A stack of five layers of electrons and holes

Fermions with the Coulomb interaction fill parallel planes, each with density 1/(πr_s²) and a neutralizing background in that plane, with no tunnelling. In Hartree units, we bound the ground-state energy per particle, ε, for d = 4, 10 and 20.

Layer | Height z | Charge | r_s | Flavours | Principal masses
1 | 0 | −1 | 8 | 2 | 1
2 | d | −1 | 10 | 4 | 1, 9
3 | 2d | 1 | 15 | 2 | 1
4 | 3d | −1 | 10 | 1 | 1
5 | 5d | 1 | 10 | 2 | 1, 5

Bounds on ε are rounded outwards (lower ones down, upper ones up). Gaps and the trial's gain come from the printed numbers.

A layer with ν flavours has kinetic energy at least t = 1/(ν m r_s²), and its Fermi sea has the exchange energy −8/(3π√ν r_s), with m the masses' geometric mean and exchange reduced by the ellipse. From above, each layer is independently a sea, a polarized sea or a crystal (a polarized determinant of Gaussians on a triangular lattice). Let x be its share of the particles.

Layer | Share x | t | Exchange | Best state | Kinetic | Potential
1 | 225/721 | 0.00781 | −0.0750 | crystal | 0.02243 | −0.11791
2 | 144/721 | 0.000833 | −0.0394 | crystal | 0.01113 | −0.09940
3 | 64/721 | 0.00222 | −0.0400 | crystal | 0.00890 | −0.06627
4 | 144/721 | 0.01000 | −0.0849 | crystal | 0.01731 | −0.09742
5 | 144/721 | 0.00224 | −0.0577 | crystal | 0.01202 | −0.09940
So Σxt = 0.00525 and ε ≤ −0.0859.

From below (Onsager, Lieb–Narnhofer), smear each charge of layer i, and its background, over a ball of radius Rᵢ, and let zᵢⱼ be the layers' distances. By Newton's theorem that can only lower repulsion, and leaves attraction alone if Rᵢ + Rⱼ ≤ zᵢⱼ. The smeared energy is positive, once the self-energies 3x/(5R) are added. A sheet's potential is −2πn|z|, so unsmearing the backgrounds costs xᵢ⟨|zᵢⱼ + h − h′| − zᵢⱼ⟩/r_s,j² for each ordered pair of layers, h and h′ being heights in their balls. Within a layer that's 18xR/(35r_s²). For hollow shells 3/5 and 18/35 become 1/2 and 2/3.

d = 4 | 1 | 2 | 3 | 4 | 5
R | 6.65 | 2.65 | 1.35 | 2.65 | 5.35
R/r_s | 0.83 | 0.27 | 0.090 | 0.27 | 0.54
self-energy | 0.02816 | 0.04522 | 0.03945 | 0.04522 | 0.02240
own background | 0.01668 | 0.00272 | 0.00027 | 0.00272 | 0.00550
Opposite charges about touch for 1–3 (6.65 + 1.35 ≤ 8), 2–3 (2.65 + 1.35 ≤ 4), 3–4 (1.35 + 2.65 ≤ 4) and 4–5 (2.65 + 5.35 ≤ 8). The overlap 1–2 (6.65 + 2.65 > 4) costs 0.00180. So ε ≥ 0.00525 − 0.18045 − 0.02789 − 0.00180, which certifies −0.2049.

d = 10 | 1 | 2 | 3 | 4 | 5
R | 8.4 | 6.3 | 3.7 | 6.3 | 10.8
R/r_s | 1.1 | 0.63 | 0.25 | 0.63 | 1.1
self-energy | 0.02229 | 0.01902 | 0.01439 | 0.01902 | 0.01110
own background | 0.02106 | 0.00647 | 0.00075 | 0.00647 | 0.01109
Opposite charges about touch for 2–3 (6.3 + 3.7 ≤ 10) and 3–4 (3.7 + 6.3 ≤ 10). The overlap 1–2 (8.4 + 6.3 > 10) costs 0.00015. So ε ≥ 0.00525 − 0.08582 − 0.04584 − 0.00015, which certifies −0.1266.

d = 20 | 1 | 2 | 3 | 4 | 5
R | 8.6 | 10 | 10 | 10 | 10.8
R/r_s | 1.1 | 1.0 | 0.67 | 1.0 | 1.1
self-energy | 0.02177 | 0.01198 | 0.00533 | 0.01198 | 0.01110
own background | 0.02157 | 0.01027 | 0.00203 | 0.01027 | 0.01109
Opposite charges about touch for 2–3 (10 + 10 ≤ 20) and 3–4 (10 + 10 ≤ 20). No two layers' balls overlap. So ε ≥ 0.00525 − 0.06216 − 0.05523, which certifies −0.1122.

ε ≥ | d = 4 | d = 10 | d = 20
equal shells | −0.2598 (R = 2) | −0.1323 (R = 5) | −0.1173 (R = 8.2)
unequal shells | −0.1850 | −0.1246 | −0.1159
unequal balls | −0.2049 | −0.1266 | −0.1122
best gap/0.0912, the trial's gain over Σxt | 109% | 42% | 29%